Ground-state bootstrap of a chain of double wells

On the whole of ℝ³, with ħ = 1, H = ½(p_x² + p_y² + p_z²) + V and
  V = −0.5(x² + y² + z²) + (x⁴ + y⁴ + z⁴) − (xy + yz).
Bound the ground energy E₀ on both sides.

Bounds, including derived ones, are rounded outwards (lower ones down, upper ones up). Widths and growth factors come from the printed numbers, and keep two significant digits.

Expanded, V = x⁴ + y⁴ + z⁴ − 0.5x² − xy − 0.5y² − yz − 0.5z². The ground state is invariant under (x, y, z) → (−x, −y, −z) and (x, z) → (z, x). The partial derivatives of V are
  V_x = 4x³ − x − y
  V_y = 4y³ − x − y − z
  V_z = 4z³ − y − z
Stationarity, ⟨[H, O]⟩ = 0, gives
  O = xp_x: ⟨p_x²⟩ = 4⟨x⁴⟩ − ⟨x²⟩ − ⟨xy⟩
  O = yp_y: ⟨p_y²⟩ = 4⟨y⁴⟩ − ⟨xy⟩ − ⟨y²⟩ − ⟨yz⟩
  O = xp_y − yp_x: −4⟨x³y⟩ + 4⟨xy³⟩ − ⟨x²⟩ − ⟨xz⟩ + ⟨y²⟩ = 0
  O = yp_z − zp_y: −4⟨y³z⟩ + 4⟨yz³⟩ + ⟨xz⟩ − ⟨y²⟩ + ⟨z²⟩ = 0
So E₀ = ⟨ε⟩, with ε = 3x⁴ + 3y⁴ + 3z⁴ − x² − 2xy − y² − 2yz − z².

Every state has ⟨O†O⟩ ≥ 0, and the ground state also has ⟨O†[H, O]⟩ ≥ 0, as O cannot lower its energy. For O = ∂_x + W, with a polynomial W, these are ⟨P⟩ ≥ 0 and ⟨N⟩ ≥ 0, where
  P = xV_x + W² − W_x, N = ½V_xx − 2WV_x + 0.5|∇W|², and likewise in the other variables.

From below:
  O = ∂_x + 1.1x − 0.5y − 0.1z: P₁ = 4x⁴ + 0.21x² − 2.1xy − 0.22xz + 0.25y² + 0.1yz + 0.01z² − 1.1
  O = ∂_y − 0.5x + 1.2y − 0.5z: P₂ = 4y⁴ + 0.25x² − 2.2xy + 0.5xz + 0.44y² − 2.2yz + 0.25z² − 1.2
  O = ∂_z − 0.1x − 0.5y + 1.1z: P₃ = 4z⁴ + 0.01x² + 0.1xy − 0.22xz + 0.25y² − 2.1yz + 0.21z² − 1.1
  ε − 0.5P₁ − 0.5P₂ − 0.5P₃ = x⁴ + y⁴ + z⁴ − 1.235x² + 0.1xy − 0.03xz − 1.47y² + 0.1yz − 1.235z² + 1.7
This equals 0.2 + vᵀGv, where the positive pivots of G's Gaussian elimination show that it is a sum of squares:
  v = (z², yz, y², xz, xy, x², 1), G = [1, 0, −0.04, 0, −0.035, −0.05, −0.6175; 0, 0.08, 0, 0.035, −0.009, −0.035, 0.05; −0.04, 0, 1, 0.009, 0, −0.04, −0.735; 0, 0.035, 0.009, 0.1, 0.035, 0, −0.015; −0.035, −0.009, 0, 0.035, 0.08, 0, 0.05; −0.05, −0.035, −0.04, 0, 0, 1, −0.6175; −0.6175, 0.05, −0.735, −0.015, 0.05, −0.6175, 1.5], pivots ≈ 1.0, 0.080, 1.0, 0.085, 0.060, 0.97, 0.038
Hence E₀ ≥ 0.2.

From above:
  O = ∂_x + 2.8x − 0.2y − 0.1z: N₄ = −22.4x⁴ + 1.6x³y + 0.8x³z + 11.6x² + 5.2xy − 0.2xz − 0.4y² − 0.2yz + 3.445
  O = ∂_y − 0.2x + 2.8y − 0.2z: N₅ = 1.6xy³ − 22.4y⁴ + 1.6y³z − 0.4x² + 5.2xy − 0.8xz + 11.6y² + 5.2yz − 0.4z² + 3.46
  O = ∂_z − 0.1x − 0.2y + 2.8z: N₆ = 0.8xz³ + 1.6yz³ − 22.4z⁴ − 0.2xy − 0.2xz − 0.4y² + 5.2yz + 11.6z² + 3.445
  −ε − 0.17N₄ − 0.16N₅ − 0.17N₆ = 0.808x⁴ − 0.272x³y − 0.136x³z − 0.256xy³ − 0.136xz³ + 0.584y⁴ − 0.256y³z − 0.272yz³ + 0.808z⁴ − 0.908x² + 0.318xy + 0.196xz − 0.72y² + 0.318yz − 0.908z² − 1.7249
This equals −2.64 + vᵀGv:
  v = (z², yz, y², xz, xy, x², 1), G = [0.808, −0.136, −0.05, −0.068, 0.012, −0.04, −0.454; −0.136, 0.1, −0.128, −0.012, 0.015, 0.012, 0.159; −0.05, −0.128, 0.584, −0.015, −0.128, −0.05, −0.36; −0.068, −0.012, −0.015, 0.08, −0.012, −0.068, 0.098; 0.012, 0.015, −0.128, −0.012, 0.1, −0.136, 0.159; −0.04, 0.012, −0.05, −0.068, −0.136, 0.808, −0.454; −0.454, 0.159, −0.36, 0.098, 0.159, −0.454, 0.9151], pivots ≈ 0.81, 0.077, 0.34, 0.056, 0.059, 0.14, 0.022
Hence E₀ ≤ 2.64.

Give weight 1 to x, y and z and weight 2 to each momentum. Both conditions, for all O up to a total weight, and stationarity, for products of two such O, form a semidefinite program in the moments. Its least and greatest ⟨H⟩ bound E₀, and its duals are checked exactly. The width between the bounds is relative to the zero-point energy, E₀ − min V ≈ 2.51.

constraints | free moments | lower | upper | width | seconds
⟨V⟩ with position moments only | 13 | −1.0467 | none | — | 0.04
weight 2, without ⟨O†[H, O]⟩ ≥ 0 | 12 | 0.45 | none | — | 0.04
weight 2 (13 operators) | 12 | 0.45 | 2.49 | 0.81 | 0.07
weight 3 (32 operators) | 32 | 1.451 | 1.65 | 0.079 | 0.2
weight 4 (71 operators) | 65 | 1.46810 | 1.4746 | 0.0026 | 1
weight 5 (140 operators) | 129 | 1.46823529 | 1.468256 | 8.3×10⁻⁶ | 9
weight 6 (259 operators) | 225 | 1.46823596 | 1.46823613 | 6.8×10⁻⁸ | 86

Trial states give E₀ ≤ 1.545 (Hartree product) and E₀ ≤ 1.46823599 (24 oscillator states a variable). The bootstrap's upper bound passes the first at weight 4.

With constraints left out at weight 4, each bound's distance from the opposite end of the best interval, [1.46823596, 1.46823599], grows by the factor in brackets:

restriction | lower | upper
momenta appear in no product | 1.440 (×210) | 2.41 (×150)
no O above weight 2 mixes variables | 1.4669 (×9.8) | 1.489 (×3.3)
⟨O†O⟩ only to weight 3 | 1.455 (×97) | 1.559 (×14)
no O of weight 4 acts on x or z | 1.457 (×83) | 1.59 (×19)
no O of weight 4 acts on y | 1.4616 (×49) | 1.545 (×12)

The same constraints bound other means. The further columns are uncertified.

mean of | certified at weight 4 | a loose optimum at weight 2, without ⟨O†[H, O]⟩ ≥ 0 | Hartree product state
x² | [0.3430, 0.3460] | 0.6078 | 0.33
y² | [0.3592, 0.3636] | 0.69 | 0.33
xy | [0.0793, 0.0832] | 0.32 | 0 within 10⁻⁴
xz | [0.0246, 0.0280] | 0.19 | 0 within 10⁻⁴
x⁴ | [0.3064, 0.3087] | 0.3694 | 0.28
p_x² | [0.8028, 0.8062] | 0.55 | 0.80

The loose optimum has ⟨x⁴⟩/⟨x²⟩² = 1.00, as if |x| took a single value, while the true ratio is in [2.559, 2.624]. O = 0.81x + y + 0.81z − 0.07x³ − 0.05x²y − 0.01x²z − 0.01xz² − 0.05yz² − 0.07z³ has zero mean, ⟨O[H, O]⟩ ≤ 1.0056 and ⟨O²⟩ ≥ 0.9654, so E₁ − E₀ ≤ 1.042 (diagonalization gives 1.013). The harmonic approximation min V + ½Σω, with min V ≈ −1.047 and ω ≈ 2.16, 2.33, 2.84, gives 2.618, which is provably too high.